The best shape of cluster for the Kondo lattice model on the triangular lattice at n = 7/6

Spin-½ electrons move on an infinite two-dimensional lattice. Each site i also has a localized spin ½, labelled i′. The bond vectors, in the lattice basis, are (1,0), (0,1), (1,1). Each site has six bonds.

  H = −Σ_bonds t T_ij + Σ_sites J_K S_i·S_i′,

with T_ij = Σ_σ (c†_iσ c_jσ + h.c.), n_i = n_i↑ + n_i↓ and S_i the spin at i. Here t = 1 and J_K = 1. There are n = 7/6 electrons per site, and e is the ground-state energy per site.

Which of these clusters of five sites gives the highest lower bound on e? Sites are named by position, so 10 is the site at (1,0).
  (a) 01 02 10 11 22
  (b) 00 01 10 11 22
  (c) 00 01 11 21 22
  (d) 00 01 02 11 12

Bounds are rounded outwards (lower ones down, upper ones up), and a tiny safety margin can shift even round values. Gaps come from the printed numbers.

Averaging a ground state over the lattice's symmetries keeps its energy and gives equivalent terms equal means. So if a cluster operator h has the same total coefficient, for each type of term, as one cell of H − μ Σ n_i, then e − (7/6)μ = ⟨h⟩, which is at least the lowest level λ of h over all sectors of particle number and Sᶻ. Each bound has its own best μ, and a cluster's means refer to a mixture of the lowest states of h with the right density. A cell has three bonds, so with the sites numbered as listed, equal weights are:
cluster | bonds | shape | weight of a bond | of a site
(a) | 12 14 34 45 | tree | 3/4 | 1/5
(b) | 12 13 14 24 34 45 | two triangles, one dangling site | 1/2 | 1/5
(c) | 12 13 23 34 35 45 | two triangles | 1/2 | 1/5
(d) | 12 14 23 24 25 35 45 | three triangles | 3/7 | 1/5

Upper bounds come from trial states. Uncorrelated sites, filled at random so as to minimize just the on-site terms, have energy −0.625. A Fermi sea among frozen local spins (hardly any net spin) gives e ≤ −1.8053. Separate strips holding 2/3 of the bonds, in matrix-product states of bond dimension 50, give e ≤ −1.5518. A gap is the distance from a lower bound to −1.8053, relative to the energy −0.625 + 1.8053 = 1.1803 gained over the uncorrelated sites.

Each bound is at its best μ. N lists the particle numbers in one optimal mixture, with uncertified probabilities.
cluster | equal weights | optimized weights | gap | N | seconds
(a) | −3.9607 | −3.4458 | 139% | 2 (0.007), 3 (0.007), 4 (0.256), 5 (0.026), 6 (0.391), 7 (0.207), 8 (0.106) | 4
(b) | −3.0647 | −2.6056 | 68% | 5 (0.17), 6 (0.83) | 3
(c) | −2.8553 | −2.6753 | 74% | 4 (0.06), 5 (0.19), 6 (0.65), 7 (0.06), 8 (0.03), 9 (0.01) | 2
(d) | −2.7346 | −2.5072 | 59% | 5 (0.19), 6 (0.79), 7 (0.02) | 2

Cluster (d) is best either way. Here a cluster with more bonds always gives the better optimized bound. Reweighting helps (a) most, by 0.5149.

The weights of (a), at μ = 0.6, round to
  h = −T_14 − 2(T_34 + T_45)/2 + S_4·S_4′ − 0.6 n_4.
With 0, 1, 2, … electrons the lowest levels are about 0.00, −2.53, −4.146, −4.146, −4.146, −4.146, −4.146, −4.146, −4.146, −3.01, −1.20. The proved minimum gives e ≥ −4.1458 + 0.6 × 7/6 = −3.4458.

The weights of (b), at μ = 1.6, round to
  h = −1.05(T_12 + T_13)/2 − 0.79 T_14 − 1.1(T_24 + T_34)/2 − 0.06 T_45 + 0.24 S_1·S_1′ + 0.46(S_2·S_2′ + S_3·S_3′)/2 + 0.3 S_4·S_4′ − 0.68 n_1 − 0.2(n_2 + n_3)/2 − 0.72 n_4.
The levels are about 0.00, −2.20, −4.17, −4.39, −4.469, −4.475, −4.472, −4.455, −4.23, −3.80, −3.20. The proved minimum gives e ≥ −4.4746 + 1.6 × 7/6 ≥ −2.6080. A separate certificate, not shown, has less rounded coefficients, and its own minimum over all particle numbers gives −2.6056.

For (d), at μ = 1.96, h is the sum over rows of the coefficient times the average of the operators.
operators | equal share | mean at equal shares (uncertified) | optimized coefficient, rounded
T_ij, total −3:
  T_12, T_23 | 2/7 | 1.23 | −0.51
  T_14, T_35 | 2/7 | 0.74 | −0.65
  T_24, T_25 | 2/7 | 0.49 | −1.31
  T_45 | 1/7 | 1.21 | −0.53
S_i·S_i′, total 1:
  S_1·S_1′, S_3·S_3′ | 2/5 | −0.11 | 0.03
  S_2·S_2′ | 1/5 | −0.06 | 0.27
  S_4·S_4′, S_5·S_5′ | 2/5 | −0.12 | 0.7
n_i, total −1.96:
  n_1, n_3 | 2/5 | 1.31 | −0.26
  n_2 | 1/5 | 0.82 | −0.73
  n_4, n_5 | 2/5 | 1.20 | −0.97
The levels are about 0.00, −2.07, −3.89, −4.37, −4.68, −4.794, −4.794, −4.792, −4.65, −4.36, −3.92. The proved minimum gives e ≥ −4.7941 + 1.96 × 7/6 ≥ −2.5075. A separate certificate with less rounded coefficients gives −2.5072. Equal weights let ⟨T_12⟩ exceed ⟨T_24⟩ by 0.74, and the optimum brings both to about 0.77.

The gap 0.7019 of (d) splits among the terms of H by the difference of their uncertified means:
term | coefficient per site | mean in the bound | in the best trial state | part of the gap
T_ij | −3 | 0.768 | 0.593 | 0.525
S_i·S_i′ | 1 | −0.204 | −0.027 | 0.177

Two shapes can share H, each adding its own λ. Pairing (d) with (b) gains nothing at this precision. No other pair was tried.

Result: −2.5072 ≤ e ≤ −1.8053, a gap of 59%. The lower bound comes from the separate certificate for cluster (d).

With J_K set to zero, the optimized bounds become (a) −3.4157, (b) −2.4533, (c) −2.5001 and (d) −2.3639, so the lead is unchanged.